Casimir bounds for a Heisenberg magnet in a field on an infinite decorated chain of four sites per cell

Site i has spin sᵢ and spin vector Sᵢ (ħ = 1). H is the sum of h over all shifts of the site numbers by multiples of 4. Enclose the ground-state energy per cell, e₀, for
  (a) h = 2S₁·S₂ + S₁·S₃ + S₂·S₃ + 2S₂·S₄ + 2S₃·S₆ + S₃·S₇ − 6(S₁ᶻ + S₂ᶻ + S₃ᶻ + S₄ᶻ), with all spins 1
  (b) h = 2S₁·S₂ + 3S₁·S₃ + 2S₂·S₃ + 3S₂·S₄ + 2S₃·S₆ + 3S₃·S₇ − 15(S₁ᶻ + S₂ᶻ + S₃ᶻ + S₄ᶻ), with all spins 1

Bounds are rounded outwards (lower ones down, upper ones up). Percentages come from the rounded numbers as printed.

(a) Giving each term its own lowest eigenvalue, e₀ ≥ −42. Larger blocks can do better, and the addition of angular momenta solves some of them. Translates of a term count as the same term.

If the spins of two groups of sites add up to p ≥ q, the scalar product of their spin vectors is at least −q(p + 1). Two groups of sites whose spins add up to p and q have, at total spin S, a scalar product of at least [S(S+1) − p(p+1) − q(q+1)]/2. When a block's field μ equals one of its allowed values of S, S(S+1)/2 − μS is least there. Allowing single bonds to take shares of the field, write h as the sum of the left sides in
  2(−S₁ᶻ) ≥ −2
  4(−S₄ᶻ) ≥ −4
  2[S₁·S₂ − (S₁ + S₂)ᶻ] ≥ 2[(2 − 2·2)/2 − 1] = −4
  S₁·S₃ − 2(S₁ + S₃)ᶻ ≥ (6 − 2·2)/2 − 4 = −3
  2[S₆·S₃ − (S₃ + S₆)ᶻ] ≥ −4
  S₂·S₃ ≥ −1·2 = −2
  2[S₂·S₄ − (S₂ + S₄)ᶻ] ≥ −4
  S₇·S₃ − (S₃ + S₇)ᶻ ≥ (2 − 2·2)/2 − 1 = −2
The shared terms add up: −2 − 2 − 1·2 = −6 for S₁ᶻ; −4 − 2 = −6 for S₄ᶻ; −2 − 2 − 2 = −6 for S₂ᶻ; −1·2 − 2 − 1·2 = −6 for S₃ᶻ. So e₀ ≥ −25.

Allowing stars (a site with some of its neighbours), write h as the sum of the left sides in
  2(−S₄ᶻ) ≥ −2
  S₁·S₃ − 2(S₁ + S₃)ᶻ ≥ −3
  (1/2)[S₆·(S₃ + S₅) − 2(S₃ + S₅ + S₆)ᶻ] ≥ (1/2)[(6 − 2 − 6)/2 − 4] = −5/2
  (1/2)[S₆·(S₃ + S₇) − 2(S₃ + S₆ + S₇)ᶻ] ≥ −5/2
  (1/2)[S₆·(S₃ + S₈) − 2(S₃ + S₆ + S₈)ᶻ] ≥ −5/2
  (3/2)[S₂·(S₁ + S₄) − 2(S₁ + S₂ + S₄)ᶻ] ≥ (3/2)[(6 − 2 − 6)/2 − 4] = −15/2
  (1/2)S₇·(S₃ + S₆ + S₁₀ + S₁₁) ≥ −(1/2)·1·5 = −5/2
Here −2 − (1/2)·2 − (3/2)·2 = −6 for S₄ᶻ; −1·2 − (1/2)·2 − (3/2)·2 = −6 for S₁ᶻ; −1·2 − (1/2)·2 − (1/2)·4 − (1/2)·2 = −6 for S₃ᶻ; 1/2 + 1/2 + 1/2 + 1/2 = 2 for S₃·S₆; 1/2 + 3/2 = 2 for S₁·S₂, S₂·S₄; −(1/2)·2 − (1/2)·2 − (1/2)·2 − (3/2)·2 = −6 for S₂ᶻ; 1/2 + 1/2 = 1 for S₂·S₃; (1/2)·2 = 1 for S₃·S₇. So e₀ ≥ −45/2 = −22.5.

Over all pairs of a group with total spin S, Σ Sᵢ·Sⱼ = [S(S+1) − Σ sᵢ(sᵢ+1)]/2. Allowing fully connected groups, write h as the sum of the left sides in
  2(−S₄ᶻ) ≥ −2
  S₁·S₃ − 2(S₁ + S₃)ᶻ ≥ −3
  (1/2)[S₆·(S₃ + S₅) − 2(S₃ + S₅ + S₆)ᶻ] ≥ −5/2
  (1/2)[S₆·(S₃ + S₈) − 2(S₃ + S₆ + S₈)ᶻ] ≥ −5/2
  (3/2)[S₂·(S₁ + S₄) − 2(S₁ + S₂ + S₄)ᶻ] ≥ −15/2
  S₃·S₆ + S₃·S₇ + S₆·S₇ − (S₃ + S₆ + S₇)ᶻ ≥ (2 − 3·2)/2 − 1 = −3
Here −2 − (1/2)·2 − (3/2)·2 = −6 for S₄ᶻ; −1·2 − (1/2)·2 − (3/2)·2 = −6 for S₁ᶻ; −1·2 − (1/2)·2 − (1/2)·2 − 1·2 = −6 for S₃ᶻ; 1/2 + 1/2 + 1 = 2 for S₃·S₆; 1/2 + 3/2 = 2 for S₁·S₂, S₂·S₄; −(1/2)·2 − (1/2)·2 − (3/2)·2 − 1 = −6 for S₂ᶻ. So e₀ ≥ −41/2 = −20.5. Allowing bipartite blocks (two groups with every bond between them) gains nothing.

For an upper bound, take the state, repeated every four sites, with
  S₃ + S₅ (spin 2) and S₆ coupled to spin 1 up, with scalar product −3 and ⟨S₃ᶻ⟩ = ⟨S₅ᶻ⟩ = 3/4, ⟨S₆ᶻ⟩ = −1/2
  S₄ᶻ = 1
In a group of sites at its largest spin p, Sᵢ acts as sᵢ/p times the group's spin, and an inner bond gives sᵢsⱼ. The moments follow from a rule: if spins p and q are coupled to total spin S with Sᶻ = S, the first has the mean z component [S(S+1) + p(p+1) − q(q+1)]/(2S + 2). A bond between separate factors of the state gives ⟨Sᵢᶻ⟩⟨Sⱼᶻ⟩. This gives ⟨h⟩ = 2·(−3/2) + (3/4)·(3/4) + (−1/2)·(3/4) + 2·(−1/2) + 2·(−3/2) + (3/4)·(3/4) − 6·2 = −73/4 = −18.25.

Hence −20.5 ≤ e₀ ≤ −18.25, a gap of 12% of the trial energy's depth below the spectrum's mean (at 0).

(b) Term by term, e₀ ≥ −90.

Allowing single bonds to take shares of the field, write h as the sum of the left sides in
  5(−S₁ᶻ) ≥ −5
  9(−S₄ᶻ) ≥ −9
  2[S₁·S₂ − 2(S₁ + S₂)ᶻ] ≥ 2[(6 − 2·2)/2 − 4] = −6
  3[S₁·S₃ − 2(S₁ + S₃)ᶻ] ≥ 3[(6 − 2·2)/2 − 4] = −9
  S₆·S₃ − (S₃ + S₆)ᶻ ≥ −2
  S₆·S₃ − 2(S₃ + S₆)ᶻ ≥ −3
  2[S₂·S₃ − (S₂ + S₃)ᶻ] ≥ −4
  3[S₂·S₄ − 2(S₂ + S₄)ᶻ] ≥ −9
  S₇·S₃ ≥ −2
  2[S₇·S₃ − (S₃ + S₇)ᶻ] ≥ −4
Here −5 − 2·2 − 3·2 = −15 for S₁ᶻ; −9 − 3·2 = −15 for S₄ᶻ; −2·2 − 1 − 1·2 − 2 − 3·2 = −15 for S₂ᶻ; −3·2 − 1 − 1·2 − 2 − 2·2 = −15 for S₃ᶻ; 1 + 1 = 2 for S₃·S₆; 1 + 2 = 3 for S₃·S₇. So e₀ ≥ −53.

Allowing stars, write h as the sum of the left sides in
  2(−S₁ᶻ) ≥ −2
  7(−S₄ᶻ) ≥ −7
  3[S₇·S₃ − (S₃ + S₇)ᶻ] ≥ 3[(2 − 2·2)/2 − 1] = −6
  S₆·(S₃ + S₈) − 2(S₃ + S₆ + S₈)ᶻ ≥ (6 − 2 − 6)/2 − 4 = −5
  2[S₂·(S₁ + S₄) − 3(S₁ + S₂ + S₄)ᶻ] ≥ 2[(12 − 2 − 6)/2 − 9] = −14
  S₃·(S₁ + S₂) − 2(S₁ + S₂ + S₃)ᶻ ≥ −5
  S₃·(S₁ + S₂) − 3(S₁ + S₂ + S₃)ᶻ ≥ (12 − 2 − 6)/2 − 9 = −7
  S₃·(S₁ + S₆) − 2(S₁ + S₃ + S₆)ᶻ ≥ −5
Here −2 − 2·3 − 1·2 − 1·3 − 1·2 = −15 for S₁ᶻ; −7 − 1·2 − 2·3 = −15 for S₄ᶻ; −3·2 − 1·2 − 1·2 − 1·3 − 1·2 = −15 for S₃ᶻ; 1 + 1 = 2 for S₃·S₆, S₂·S₃; 1 + 2 = 3 for S₂·S₄; −1·2 − 2·3 − 1·2 − 1·3 − 1·2 = −15 for S₂ᶻ; 1 + 1 + 1 = 3 for S₁·S₃. So e₀ ≥ −51.

Allowing fully connected groups, write h as the sum of the left sides in
  (3/5)(−S₁·S₂) ≥ −3/5
  (32/5)(−S₄ᶻ) ≥ −32/5
  (7/10)[S₁·S₃ − 2(S₁ + S₃)ᶻ] ≥ (7/10)[(6 − 2·2)/2 − 4] = −21/10
  (2/5)[S₂·S₄ − 2(S₂ + S₄)ᶻ] ≥ (2/5)[(6 − 2·2)/2 − 4] = −6/5
  (13/5)[S₂·(S₁ + S₄) − 3(S₁ + S₂ + S₄)ᶻ] ≥ (13/5)[(12 − 2 − 6)/2 − 9] = −91/5
  (11/10)[S₇·(S₃ + S₅) − 2(S₃ + S₅ + S₇)ᶻ] ≥ (11/10)[(6 − 2 − 6)/2 − 4] = −11/2
  (1/4)S₇·(S₃ + S₁₁) ≥ −(1/4)·1·3 = −3/4
  (3/5)[S₃·(S₁ + S₂) − 3(S₁ + S₂ + S₃)ᶻ] ≥ (3/5)[(12 − 2 − 6)/2 − 9] = −21/5
  (3/5)[S₃·(S₁ + S₆) − 3(S₁ + S₃ + S₆)ᶻ] ≥ −21/5
  (7/5)[S₃·S₆ + S₃·S₇ + S₆·S₇ − 2(S₃ + S₆ + S₇)ᶻ] ≥ (7/5)[(6 − 3·2)/2 − 4] = −28/5
Here −3/5 + 13/5 = 2 for S₁·S₂; −32/5 − (2/5)·2 − (13/5)·3 = −15 for S₄ᶻ; 7/10 + 11/10 + 3/5 + 3/5 = 3 for S₁·S₃; −(7/10)·2 − (13/5)·3 − (11/10)·2 − (3/5)·3 − (3/5)·3 = −15 for S₁ᶻ; −(7/10)·2 − (11/10)·4 − (3/5)·3 − (3/5)·3 − (7/5)·4 = −15 for S₃ᶻ; 2/5 + 13/5 = 3 for S₂·S₄; −(2/5)·2 − (13/5)·3 − (3/5)·3 − (3/5)·3 − (7/5)·2 = −15 for S₂ᶻ; 11/10 + (1/4)·2 + 7/5 = 3 for S₃·S₇; 3/5 + 7/5 = 2 for S₂·S₃, S₃·S₆. So e₀ ≥ −195/4 = −48.75. Allowing bipartite blocks gains nothing.

For an upper bound, take the state, repeated every eight sites, with
  S₅ + S₆ + S₁₁ (spin 3) and S₇ coupled to spin 3 up, with scalar product −1 and ⟨S₅ᶻ⟩ = ⟨S₆ᶻ⟩ = ⟨S₁₁ᶻ⟩ = 11/12, ⟨S₇ᶻ⟩ = 1/4
  S₁ᶻ = S₂ᶻ = S₄ᶻ = S₈ᶻ = 1
Two cells give e₀ ≤ [2 + 3·(11/12) + 2·(11/12) + 3 + 2·(11/12)·(11/12) + 3·(11/12)·(1/4) + 2 + 3·(−1/3) + 2·(−1/3) + 3·(11/12) + 2·(1/4) + 3·(−1/3) − 15·7]/2 ≤ −45.2326.

Hence −48.75 ≤ e₀ ≤ −45.2326, a gap of 7.8% of the trial energy's depth below the spectrum's mean (at 0).